A Coulomb centre in an anisotropic trap

(a) A particle in three dimensions has H = p₁² + p₂² + (4/9)p₃² − 2/r + x²/4 + y² + z²/16, with ħ = 1 and momenta p₁, p₂, p₃ along x, y, z. Enclose its lowest energy E₀.
(b) As in (a), with H = p₁² + p₂² + (4/9)p₃² − 2/r + x² + y² + z²/16.
(c) As in (a), with H = p₁² + p₂² + (4/9)p₃² − 2/r + 4x² + y² + z²/16.

Bounds are rounded outwards (lower ones down, upper ones up). Gaps and percentages come from the rounded numbers as printed.

(a) Split the coefficient of pᵢ² as sᵢ² + tᵢ². Expanding Σ‖(sᵢ∂ᵢ + κxᵢ/r)ψ‖² ≥ 0 gives Σsᵢ²pᵢ² ≥ (κ/r)Σsᵢ(1 − xᵢ²/r²) − κ², and the last sum is at least that of the two smallest sᵢ, so κ can be set to cancel the Coulomb term. The rest of each kinetic term goes to the trap, as t²p² + w²x² ≥ tw.

All of the kinetic energy: s = (1, 1, 2/3) needs κ = 2/(2/3 + 1) = 6/5, so E₀ ≥ −36/25 = −1.44.

One share for all axes: s = (12/13, 12/13, 8/13) leaves t = (5/13, 5/13, 10/39), and needs κ = 2/(8/13 + 12/13) = 13/10, so E₀ ≥ −169/100 + 5/26 + 5/13 + 5/78 = −4091/3900 > −1.049.

A share for each axis: s = (4/5, 4/5, 2/3) leaves t = (3/5, 3/5, 0), and needs κ = 2/(2/3 + 4/5) = 15/11, so E₀ ≥ −225/121 + 3/10 + 3/5 = −1161/1210 > −0.960.

A radial state sees the averages over the axes, (22/27)(−∇² + V) with V = 189r²/352 − 27/(11r); call the bracket's lowest level ε. Take ψ = (1 + 3r/2)φ with φ = e^(−9r/4), so that ψ′/φ = −27r/8 − 3/4. Averaging over the normalized φ², ⟨rⁿ⁺¹⟩/⟨rⁿ⟩ = 2(n + 3)/9, so ⟨1/r⟩ = 9/4, ⟨r⟩ = 2/3, ⟨r²⟩ = 16/27, ⟨r³⟩ = 160/243 and ⟨r⁴⟩ = 640/729. Then
  norm = ⟨9r²/4 + 3r + 1⟩ = 4/3 + 2 + 1 = 13/3
  kinetic = ⟨729r²/64 + 81r/16 + 9/16⟩ = 27/4 + 27/8 + 9/16 = 171/16
  potential = ⟨1701r⁴/1408 + 567r³/352 + 189r²/352 − 243r/44 − 81/11 − 27/(11r)⟩ = 35/33 + 35/33 + 7/22 − 81/22 − 81/11 − 243/44 = −1865/132
and ε ≤ (171/16 − 1865/132)/(13/3) = −1817/2288 < −0.794. Hence, from the unrounded value, E₀ ≤ (22/27)ε ≤ −1817/2808 < −0.647.

So −0.960 ≤ E₀ ≤ −0.647, a gap of 15% of the kinetic energy (2.03). Numerically (uncertified) E₀ ≈ −0.7100. On the same scale the lower bounds −1.440, −1.049 and −0.960 miss it by 36%, 17% and 12%, and the upper by 3.1%.

(b) All of the kinetic energy: s = (1, 1, 2/3) needs κ = 2/(2/3 + 1) = 6/5, so E₀ ≥ −36/25 = −1.44.

One share for all axes: s = (12/13, 12/13, 8/13) leaves t = (5/13, 5/13, 10/39), and needs κ = 2/(8/13 + 12/13) = 13/10, so E₀ ≥ −169/100 + 5/13 + 5/13 + 5/78 = −257/300 > −0.857.

A share for each axis: s = (4/5, 4/5, 2/3) leaves t = (3/5, 3/5, 0), and needs κ = 2/(2/3 + 4/5) = 15/11, so E₀ ≥ −225/121 + 3/5 + 3/5 = −399/605 > −0.660.

A radial state sees the averages over the axes, (22/27)(−∇² + V) with V = 27r²/32 − 27/(11r); call the bracket's lowest level ε. Take ψ = (1 + 5r/2)φ with φ = e^(−5r/2), so that ψ′/φ = −25r/4. Averaging over the normalized φ², ⟨rⁿ⁺¹⟩/⟨rⁿ⟩ = (n + 3)/5, so ⟨1/r⟩ = 5/2, ⟨r⟩ = 3/5, ⟨r²⟩ = 12/25, ⟨r³⟩ = 12/25 and ⟨r⁴⟩ = 72/125. Then
  norm = ⟨25r²/4 + 5r + 1⟩ = 3 + 3 + 1 = 7
  kinetic = ⟨625r²/16⟩ = 75/4
  potential = ⟨675r⁴/128 + 135r³/32 + 27r²/32 − 675r/44 − 135/11 − 27/(11r)⟩ = 243/80 + 81/40 + 81/200 − 405/44 − 135/11 − 135/22 = −97443/4400
and ε ≤ (75/4 − 97443/4400)/7 < −0.485. Hence, from the unrounded value, E₀ ≤ (22/27)ε ≤ −4981/12600 < −0.395.

So −0.660 ≤ E₀ ≤ −0.395, a gap of 11% of the kinetic energy (2.32). Numerically (uncertified) E₀ ≈ −0.4457. On the same scale the lower bounds −1.440, −0.857 and −0.660 miss it by 43%, 18% and 9.2%, and the upper by 2.2%.

(c) All of the kinetic energy: s = (1, 1, 2/3) needs κ = 2/(2/3 + 1) = 6/5, so E₀ ≥ −36/25 = −1.44.

One share for all axes: s = (4/5, 4/5, 8/15) leaves t = (3/5, 3/5, 2/5), and needs κ = 2/(8/15 + 4/5) = 3/2, so E₀ ≥ −9/4 + 6/5 + 3/5 + 1/10 = −7/20 = −0.35.

A share for each axis: s = (4/5, 4/5, 2/3) leaves t = (3/5, 3/5, 0), and needs κ = 2/(2/3 + 4/5) = 15/11, so E₀ ≥ −225/121 + 6/5 + 3/5 = −36/605 > −0.06.

A radial state sees the averages over the axes, (22/27)(−∇² + V) with V = 729r²/352 − 27/(11r); call the bracket's lowest level ε. Take ψ = (1 + 4r)φ with φ = e^(−3r), so that ψ′/φ = 1 − 12r. Averaging over the normalized φ², ⟨rⁿ⁺¹⟩/⟨rⁿ⟩ = (n + 3)/6, so ⟨1/r⟩ = 3, ⟨r⟩ = 1/2, ⟨r²⟩ = 1/3, ⟨r³⟩ = 5/18 and ⟨r⁴⟩ = 5/18. Then
  norm = ⟨16r² + 8r + 1⟩ = 16/3 + 4 + 1 = 31/3
  kinetic = ⟨144r² − 24r + 1⟩ = 48 − 12 + 1 = 37
  potential = ⟨729r⁴/22 + 729r³/44 + 729r²/352 − 432r/11 − 216/11 − 27/(11r)⟩ = 405/44 + 405/88 + 243/352 − 216/11 − 216/11 − 81/11 = −11313/352
and ε ≤ (37 − 11313/352)/(31/3) = 5133/10912 < 0.48. Hence, from the unrounded value, E₀ ≤ (22/27)ε ≤ 1711/4464 < 0.39.

So −0.06 ≤ E₀ ≤ 0.39, a gap of 15% of the kinetic energy (2.93). Numerically (uncertified) E₀ ≈ 0.253. On the same scale the lower bounds −1.44, −0.35 and −0.06 miss it by 58%, 21% and 11%, and the upper by 4.7%.